A lower bound worked in full for H₂GeS with Ge–S at 3.5 Å, (4e, 4o)

The model geometry is planar C2v, with these bond lengths in Å: Ge–S 2.03; each Ge–H 1.54. Angle: H1–Ge–H2 111°. From there Ge–S is set to 3.5 Å, the pieces moving rigidly. H is the Coulomb Hamiltonian of 4 electrons in the 4 natural orbitals of a ¹A₁ CASSCF/cc-pVDZ solution, with 23 inner orbitals (12 a₁, 1 a₂, 4 b₁, 6 b₂) kept full.

Orbitals (C2v labels; main atomic weights):
1 (a₁): σ(Ge–S); S 3p 52%, Ge 4p 31%
2 (b₁): π(Ge–S); S 3p 56%, Ge 4p 44%
3 (b₁): π*(Ge–S); Ge 4p 56%, S 3p 44%
4 (a₁): σ*(Ge–S); S 3p 48%, Ge 4p 30%

With E_pq = Σ_σ a†_pσ a_qσ, and leaving out the constant energy of the nuclei and inner orbitals, H = Σ h_pq E_pq + ½ Σ (pq|rs)(E_pq E_rs − δ_qr E_ps). The integrals below, rounded to whole millihartrees (mEh), define this finite model, whose lower bounds say nothing about the continuum. Those not related to them by permutation symmetry are zero.
h₁₁ = −1181, h₂₂ = −1066, h₃₃ = −1015, h₄₄ = −1100, h₁₄ = −84, h₂₃ = −161
(11|11) = 317, (22|22) = 285, (33|33) = 278, (44|44) = 319, (11|22) = 272, (11|33) = 265, (11|44) = 315, (22|33) = 278, (22|44) = 275, (33|44) = 271
(12|12) = 18, (13|13) = 15, (14|14) = 130, (23|23) = 134, (24|24) = 17, (34|34) = 19
(11|14) = 21, (11|23) = 33, (12|13) = −3, (12|24) = −2, (12|34) = 18, (13|24) = 16, (13|34) = −5, (14|22) = 32, (14|23) = 108, (14|33) = 10, (14|44) = 21, (22|23) = 48, (23|33) = 21, (23|44) = 30, (24|34) = −4

Enclose its lowest singlet energy E by a trial state and a certificate short enough to check.

Energy bounds are rounded outwards (lower ones down, upper ones up), and floors on eigenvalues and the certificate's constant are rounded down. Gaps come from the printed energies.

The determinant Φ with occupations |2200⟩ has E₀ = 2h₁₁ + 2h₂₂ + (11|11) + (22|22) + 4(11|22) − 2(12|12) = −2840. These orthogonal functions have its spin:
E₃₂²Φ/2, with coupling to Φ (23|23) = 134, lies −2h₂₂ + 2h₃₃ − (22|22) + (33|33) − 4(11|22) + 4(11|33) + 2(12|12) − 2(13|13) = 73 above it
E₄₁²Φ/2, with coupling to Φ (14|14) = 130, lies −2h₁₁ + 2h₄₄ − (11|11) + (44|44) − 4(11|22) + 4(22|44) + 2(12|12) − 2(24|24) = 178 above it
E₃₁²E₄₂²Φ/4, with coupling to Φ 0
E₃₁E₄₂Φ, with squared norm 4 and coupling to Φ 4(13|24) − 2(14|23) = −152
On Φ and these, H − E₀ has the lower triangle [0; 134, 73; 130, 0, 178; 0, 130, 134, 253; −152, −252, −252, −152, 142]. The coefficients 1, −0.96, −0.67, 0.42, −0.23 give E ≤ −2840 − 502.0684/2.7585 ≤ −3022.00. Full CI, which is numerically exact, gives E ≤ −3038.089, so the correlation energy E₀ − E is 198.089 mEh.

On 4 electrons, H is a sum over pairs of K = (h + h′)/3 + v, where h and h′ act on the pair's two electrons and v is their repulsion. A singlet has on average 3 singlet and 3 triplet pairs. Each costs at least K's lowest eigenvalue for its spin (the D condition). The normalized pair 11 has 2×(−1181)/3 + 317 = −470.3, and 12 has (−1181 − 1066)/3 + 272 ± 18. Here are K's blocks, as rounded lower triangles, each with a floor on its eigenvalues that was proved by exact elimination.
Singlet 11, 14, 22, 23, 33, 44: [−470.3; −9.9, −315.3; 18.0, −2.8, −425.7; −4.2, 34.0, −8.0, −281.7; 15.0, −7.1, 134.0, −46.2, −398.7; 130.0, −9.9, 17.0, −5.7, 19.0, −414.3] ≥ −575.6
Singlet 12, 13, 24, 34: [−459.0; −23.7, −452.0; 2.0, 126.0, −430.0; 124.0, −23.0, −27.7, −415.0] ≥ −581.4
Triplet 12, 13, 24, 34: [−495.0; −17.7, −482.0; −6.0, −90.0, −464.0; −92.0, 13.0, −19.7, −453.0] ≥ −582.1
Triplet 14, 23: [−575.3; 2.0, −549.7] ≥ −575.5
So E ≥ −3×581.4 − 3×582.1 = −3490.5, a gap of 228% of the correlation energy.

Holes give the Q condition. The full shell has the Fock elements F₁₁ = −1181 + 317 + 2×272 − 18 + 2×265 − 15 + 2×315 − 130 = 677, F₂₂ = −1066 + 285 + 2×272 − 18 + 2×278 − 134 + 2×275 − 17 = 700, F₃₃ = −1015 + 278 + 2×265 − 15 + 2×278 − 134 + 2×271 − 19 = 723, F₄₄ = −1100 + 319 + 2×315 − 130 + 2×275 − 17 + 2×271 − 19 = 775, F₁₄ = 49 and F₂₃ = 41, and the energy tr(h + F) = −1487. Its 4 holes have −F for h and the same repulsion, and form 3 singlet and 3 triplet pairs.
Singlet 11, 14, 22, 23, 33, 44: [−134.3; 6.6, −39.0; 18.0, −2.8, −181.7; −4.2, 34.0, 48.6, −62.3; 15.0, −7.1, 134.0, 10.4, −204.0; 130.0, 6.6, 17.0, −5.7, 19.0, −197.7] ≥ −330.0
Singlet 12, 13, 24, 34: [−169.0; 16.3, −186.7; 13.7, 126.0, −199.7; 124.0, −11.3, 12.3, −209.3] ≥ −331.4
Triplet 12, 13, 24, 34: [−205.0; 22.3, −216.7; −17.7, −90.0, −233.7; −92.0, 1.3, 20.3, −247.3] ≥ −332.3
Triplet 14, 23: [−299.0; 2.0, −330.3] ≥ −330.5
So E ≥ −1487 − 3×331.4 − 3×332.3 = −3478.1, a gap of 222%.

Subtracting squares first does better. Let γ_pq = ⟨E_pq⟩ and Γ_pq,rs = Σ_στ ⟨a†_pσ a†_qτ a_sτ a_rσ⟩ = Γ_qp,sr = Γ_rs,pq in a real state, so that ⟨H⟩ = Σ h_pq γ_pq + ½ Σ (pr|qs) Γ_pq,rs. ‖B‖² is ⟨B†B⟩ summed over any spin components, and P†_pq = a†_p↑a†_q↓ + a†_q↑a†_p↓ (one term if p = q).
s₁ = ‖E₁₄ + 0.71E₂₃ + 0.71E₃₂ + 0.56E₄₁‖² = 0.3136γ₁₁ + 0.5041γ₂₂ + 0.5041γ₃₃ + γ₄₄ + 1.3136Γ₁₄,₄₁ + 1.0082Γ₂₃,₃₂ + 1.12Γ₁₁,₄₄ + 2.2152Γ₁₂,₄₃ + 2.2152Γ₁₃,₄₂ + 1.0082Γ₂₂,₃₃
s₂ = ‖P†₂₂ + 0.81P†₂₃ + 0.52P†₃₃ + 0.18P†₁₄‖² = 2.6474 − 0.0324γ₁₁ − 1.6561γ₂₂ − 0.9265γ₃₃ − 0.0324γ₄₄ − 2.4624γ₂₃ + 0.0324Γ₁₄,₁₄ + 0.0324Γ₁₄,₄₁ + 0.5Γ₂₂,₂₂ + 0.6561Γ₂₃,₂₃ + 0.6561Γ₂₃,₃₂ + 0.1352Γ₃₃,₃₃ + 0.36Γ₁₄,₂₂ + 0.2916Γ₁₄,₂₃ + 0.2916Γ₁₄,₃₂ + 0.1872Γ₁₄,₃₃ + 1.62Γ₂₂,₂₃ + 0.52Γ₂₂,₃₃ + 0.8424Γ₂₃,₃₃
s₃ = ‖E₁₄ + 0.56E₄₁ − 0.44E₃₃ + 0.42E₂₂‖² = 0.3136γ₁₁ + 0.1764γ₂₂ + 0.1936γ₃₃ + γ₄₄ + 1.3136Γ₁₄,₄₁ + 0.1764Γ₂₂,₂₂ − 0.3696Γ₂₃,₂₃ + 0.1936Γ₃₃,₃₃ + 1.12Γ₁₁,₄₄ + 1.3104Γ₁₂,₄₂ − 1.3728Γ₁₃,₄₃
s₄ = ‖P†₁₂ + 0.75P†₃₄ + 0.63P†₂₄ + 0.58P†₁₃‖² = 4.5916 − 1.3364γ₁₁ − 1.3969γ₂₂ − 0.8989γ₃₃ − 0.9594γ₄₄ − 2.13γ₁₄ − 2.105γ₂₃ + Γ₁₂,₁₂ + Γ₁₂,₂₁ + 0.3364Γ₁₃,₁₃ + 0.3364Γ₁₃,₃₁ + 0.3969Γ₂₄,₂₄ + 0.3969Γ₂₄,₄₂ + 0.5625Γ₃₄,₃₄ + 0.5625Γ₃₄,₄₃ + 1.16Γ₁₂,₁₃ + 1.26Γ₁₂,₂₄ + 1.16Γ₁₂,₃₁ + 1.5Γ₁₂,₃₄ + 1.26Γ₁₂,₄₂ + 1.5Γ₁₂,₄₃ + 0.7308Γ₁₃,₂₄ + 0.87Γ₁₃,₃₄ + 0.7308Γ₁₃,₄₂ + 0.87Γ₁₃,₄₃ + 0.945Γ₂₄,₃₄ + 0.945Γ₂₄,₄₃
s₅ = ‖P†₁₁ + 0.54P†₄₄ + 0.4P†₂₂ + 0.24P†₃₃‖² = 1.5092 − γ₁₁ − 0.16γ₂₂ − 0.0576γ₃₃ − 0.2916γ₄₄ + 0.5Γ₁₁,₁₁ + 0.08Γ₂₂,₂₂ + 0.0288Γ₃₃,₃₃ + 0.1458Γ₄₄,₄₄ + 0.4Γ₁₁,₂₂ + 0.24Γ₁₁,₃₃ + 0.54Γ₁₁,₄₄ + 0.096Γ₂₂,₃₃ + 0.216Γ₂₂,₄₄ + 0.1296Γ₃₃,₄₄
s₆ = ‖P†₁₄ − 0.41P†₂₂ + 0.25P†₂₃ + 0.05P†₃₃‖² = 2.2956 − γ₁₁ − 0.2306γ₂₂ − 0.065γ₃₃ − γ₄₄ + 0.18γ₂₃ + Γ₁₄,₁₄ + Γ₁₄,₄₁ + 0.08405Γ₂₂,₂₂ + 0.0625Γ₂₃,₂₃ + 0.0625Γ₂₃,₃₂ + 0.00125Γ₃₃,₃₃ − 0.82Γ₁₄,₂₂ + 0.5Γ₁₄,₂₃ + 0.5Γ₁₄,₃₂ + 0.1Γ₁₄,₃₃ − 0.205Γ₂₂,₂₃ − 0.0205Γ₂₂,₃₃ + 0.025Γ₂₃,₃₃
s₇ = ‖E₁₂ + 0.98E₄₃‖² = γ₂₂ + 0.9604γ₃₃ + Γ₁₂,₂₁ + 0.9604Γ₃₄,₄₃ + 1.96Γ₁₃,₂₄

In ⟨H⟩ − 83.8s₁ − 32.1s₂ − 15s₃ − 12s₄ − 15s₅ − 5s₆ − 2s₇, these coefficients change:
constant: −2.6474×32.1 − 4.5916×12 − 1.5092×15 − 2.2956×5 ≥ −174.2
γ₁₁: −1181 − 0.3136×83.8 + 0.0324×32.1 − 0.3136×15 + 1.3364×12 + 15 + 5 ≈ −1174.91
γ₂₂: −1066 − 0.5041×83.8 + 1.6561×32.1 − 0.1764×15 + 1.3969×12 + 0.16×15 + 0.2306×5 − 2 ≈ −1039.41
γ₃₃: −1015 − 0.5041×83.8 + 0.9265×32.1 − 0.1936×15 + 0.8989×12 + 0.0576×15 + 0.065×5 − 0.9604×2 ≈ −1020.35
γ₄₄: −1100 − 83.8 + 0.0324×32.1 − 15 + 0.9594×12 + 0.2916×15 + 5 ≈ −1176.87
γ₁₄: −168 + 2.13×12 = −142.44
γ₂₃: −322 + 2.4624×32.1 + 2.105×12 − 0.18×5 ≈ −218.6
Γ₁₁,₁₁: 158.5 − 0.5×15 = 151
Γ₁₂,₁₂: 272 − 12 = 260
Γ₁₂,₂₁: 18 − 12 − 2 = 4
Γ₁₃,₁₃: 265 − 0.3364×12 ≈ 260.96
Γ₁₃,₃₁: 15 − 0.3364×12 ≈ 10.96
Γ₁₄,₁₄: 315 − 0.0324×32.1 − 5 ≈ 308.96
Γ₁₄,₄₁: 130 − 1.3136×83.8 − 0.0324×32.1 − 1.3136×15 − 5 ≈ −5.82
Γ₂₂,₂₂: 142.5 − 0.5×32.1 − 0.1764×15 − 0.08×15 − 0.08405×5 ≈ 122.18
Γ₂₃,₂₃: 278 − 0.6561×32.1 + 0.3696×15 − 0.0625×5 ≈ 262.17
Γ₂₃,₃₂: 134 − 1.0082×83.8 − 0.6561×32.1 − 0.0625×5 ≈ 28.14
Γ₂₄,₂₄: 275 − 0.3969×12 ≈ 270.24
Γ₂₄,₄₂: 17 − 0.3969×12 ≈ 12.24
Γ₃₃,₃₃: 139 − 0.1352×32.1 − 0.1936×15 − 0.0288×15 − 0.00125×5 ≈ 131.32
Γ₃₄,₃₄: 271 − 0.5625×12 = 264.25
Γ₃₄,₄₃: 19 − 0.5625×12 − 0.9604×2 ≈ 10.33
Γ₄₄,₄₄: 159.5 − 0.1458×15 ≈ 157.31
Γ₁₁,₂₂: 18 − 0.4×15 = 12
Γ₁₁,₃₃: 15 − 0.24×15 = 11.4
Γ₁₁,₄₄: 130 − 1.12×83.8 − 1.12×15 − 0.54×15 ≈ 11.24
Γ₁₂,₁₃: 66 − 1.16×12 = 52.08
Γ₁₂,₂₄: −4 − 1.26×12 = −19.12
Γ₁₂,₃₁: −6 − 1.16×12 = −19.92
Γ₁₂,₃₄: 32 − 1.5×12 = 14
Γ₁₂,₄₂: 64 − 1.3104×15 − 1.26×12 ≈ 29.22
Γ₁₂,₄₃: 216 − 2.2152×83.8 − 1.5×12 ≈ 12.37
Γ₁₃,₂₄: 36 − 0.7308×12 − 1.96×2 ≈ 23.31
Γ₁₃,₃₄: −10 − 0.87×12 = −20.44
Γ₁₃,₄₂: 216 − 2.2152×83.8 − 0.7308×12 ≈ 21.6
Γ₁₃,₄₃: 20 + 1.3728×15 − 0.87×12 ≈ 30.15
Γ₁₄,₂₂: −4 − 0.36×32.1 + 0.82×5 ≈ −11.46
Γ₁₄,₂₃: 36 − 0.2916×32.1 − 0.5×5 ≈ 24.14
Γ₁₄,₃₂: 32 − 0.2916×32.1 − 0.5×5 ≈ 20.14
Γ₁₄,₃₃: −10 − 0.1872×32.1 − 0.1×5 ≈ −16.51
Γ₂₂,₂₃: 96 − 1.62×32.1 + 0.205×5 ≈ 45.02
Γ₂₂,₃₃: 134 − 1.0082×83.8 − 0.52×32.1 − 0.096×15 + 0.0205×5 ≈ 31.48
Γ₂₂,₄₄: 17 − 0.216×15 = 13.76
Γ₂₃,₃₃: 42 − 0.8424×32.1 − 0.025×5 ≈ 14.83
Γ₂₄,₃₄: 60 − 0.945×12 = 48.66
Γ₂₄,₄₃: −8 − 0.945×12 = −19.34
Γ₃₃,₄₄: 19 − 0.1296×15 ≈ 17.06
Sharing each, unrounded, among its equal moments gives new integrals, and a new K.
Singlet 11, 14, 22, 23, 33, 44: [−481.27; −3.87, −480.79; 12.00, −8.10, −448.57; −4.24, 22.14, −19.69, −396.28; 11.40, −11.67, 31.48, −41.03, −417.60; 11.24, −3.87, 13.76, −5.66, 17.06, −469.96] ≥ −488.97
Singlet 12, 13, 24, 34: [−474.11; −20.35, −459.83; −18.69, 22.45, −456.29; 13.18, −18.88, −21.77, −457.83] ≥ −489.03
Triplet 12, 13, 24, 34: [−482.11; −0.43, −481.75; −0.43, 0.86, −480.76; 0.82, −1.56, −2.43, −478.49] ≥ −482.46
Triplet 14, 23: [−469.14; 2.00, −452.56] ≥ −469.39
So E ≥ −174.2 − 3×489.03 − 3×482.46 = −3088.67, a gap of 26%, and with the short trial state −3088.67 ≤ E ≤ −3022.00.

What each square buys, with the weights optimized afresh each time:
square | E ≥ with those up to it | E ≥ with all but it
s₁ | −3162.9 | −3415
s₂ | −3146.7 | −3143.8
s₃ | −3121.6 | −3109.6
s₄ | −3099.4 | −3111.1
s₅ | −3091.9 | −3094.5
s₆ | −3089.1 | −3090.8
s₇ | −3088.1 | −3089.1

A semidefinite program over all squares of aa, a†a† and a†a (DQG) certifies −3040.94 (a gap of 1.4%, in 0.03 s). Adding T1 and T2′, the sums of two squares of cubic operators whose three-electron terms cancel, gives −3038.539 (a gap of 0.23%, in 0.08 s).